A particle in a wavy disc with the harmonics 1 and 4

A hard wall follows (1.5ρ cos t, ρ sin t), with ρ = 1 + 0.15 cos t − 0.1 cos 4t. Bound the lowest eigenvalue λ of the continuum −∇² inside.

Bounds, including those on the sums u and v, are rounded outwards (lower ones down, upper ones up). Percentages come from the printed bounds.

The area is 1.524375π, so Faber–Krahn gives λ ≥ 3.793. In polar coordinates, these two sums solve −∇²ψ = k²ψ exactly, for k = 2.01 and 2.13:

u = J₀(2.01r) + 0.35 J₁(2.01r) cos θ + 0.83 J₂(2.01r) cos 2θ + 0.2 J₃(2.01r) cos 3θ − 1.4 J₄(2.01r) cos 4θ
v = J₀(2.13r) + 0.41 J₁(2.13r) cos θ + 0.75 J₂(2.13r) cos 2θ + 0.29 J₃(2.13r) cos 3θ − 1.1 J₄(2.13r) cos 4θ

Along the part of the wall that symmetry doesn't repeat, with each term rounded to three decimals and left out if that gives zero:

t | r, θ | u on the wall | v on the wall
0° | 1.575, 0.0° | −0.311 + 0.096 + 0.402 + 0.067 − 0.217 = 0.037 | −0.356 + 0.081 + 0.355 + 0.106 − 0.201 = −0.015
15° | 1.611, 10.1° | −0.330 + 0.085 + 0.375 + 0.060 − 0.176 = 0.014 | −0.370 + 0.067 + 0.328 + 0.095 − 0.162 = −0.042
30° | 1.642, 21.1° | −0.345 + 0.072 + 0.294 + 0.032 − 0.025 = 0.028 | −0.380 + 0.053 + 0.255 + 0.051 − 0.023 = −0.044
45° | 1.537, 33.7° | −0.289 + 0.089 + 0.155 − 0.012 + 0.142 = 0.085 | −0.339 + 0.079 + 0.138 − 0.020 + 0.132 = −0.010
60° | 1.289, 49.1° | −0.092 + 0.108 − 0.054 − 0.039 + 0.111 = 0.034 | −0.162 + 0.115 − 0.051 − 0.064 + 0.106 = −0.056
75° | 1.029, 68.1° | 0.184 + 0.075 − 0.220 − 0.026 − 0.002 = 0.011 | 0.114 + 0.085 − 0.213 − 0.043 − 0.002 = −0.059
90° | 0.900, 90.0° | 0.335 − 0.256 − 0.033 = 0.046 | 0.272 − 0.250 − 0.032 = −0.010
105° | 0.949, 111.9° | 0.278 − 0.076 − 0.199 + 0.021 − 0.002 = 0.022 | 0.212 − 0.088 − 0.193 + 0.035 − 0.002 = −0.036
120° | 1.117, 130.9° | 0.085 − 0.126 − 0.048 + 0.029 + 0.069 = 0.009 | 0.013 − 0.141 − 0.046 + 0.047 + 0.066 = −0.061
135° | 1.267, 146.3° | −0.071 − 0.141 + 0.144 + 0.009 + 0.077 = 0.018 | −0.142 − 0.151 + 0.135 + 0.014 + 0.073 = −0.071
150° | 1.281, 158.9° | −0.085 − 0.156 + 0.281 − 0.021 − 0.011 = 0.008 | −0.155 − 0.166 + 0.263 − 0.034 − 0.011 = −0.103
165° | 1.185, 169.9° | 0.012 − 0.181 + 0.333 − 0.034 − 0.067 = 0.063 | −0.060 − 0.198 + 0.316 − 0.055 − 0.064 = −0.061
180° | 1.125, 180.0° | 0.077 − 0.191 + 0.338 − 0.035 − 0.073 = 0.116 | 0.004 − 0.214 + 0.323 − 0.057 − 0.070 = −0.014

A fine grid with a bound on the second derivative proves u ≥ 0.0051 and v ≤ −0.0089 on the whole wall. As v(0) = 1, a nodal domain of v lies inside, so λ ≤ 2.13² = 4.5369. If u were negative somewhere inside, that nodal domain would have the level 2.01², and so by Faber–Krahn an area of at least 1.431π. For r ≤ 0.35, |Jₘ(x)| ≤ (x/2)ᵐ/m! gives u ≥ J₀(0.7035) − 0.177 > 0. The remaining area 1.401875π is too small. So u is positive, and by Barta λ ≥ 2.01² = 4.0401. Linear programs for the coefficients, which must leave a margin for the gaps in the grid, give:

highest order | lower | upper | gap/upper | time
0 | 2.13 | 7.21 | 70% | 0.2 s
1 | 2.65 | 7.15 | 63% | 0.3 s
2 | 3.62 | 4.92 | 26% | 0.4 s
4 | 4.07 | 4.47 | 8.9% | 0.5 s
7 | 4.15 | 4.35 | 4.6% | 0.8 s
11 | 4.224 | 4.287 | 1.5% | 1.1 s
17 | 4.240 | 4.272 | 0.75% | 1.7 s

The best lower bound, 4.240, beats Faber–Krahn by 12%.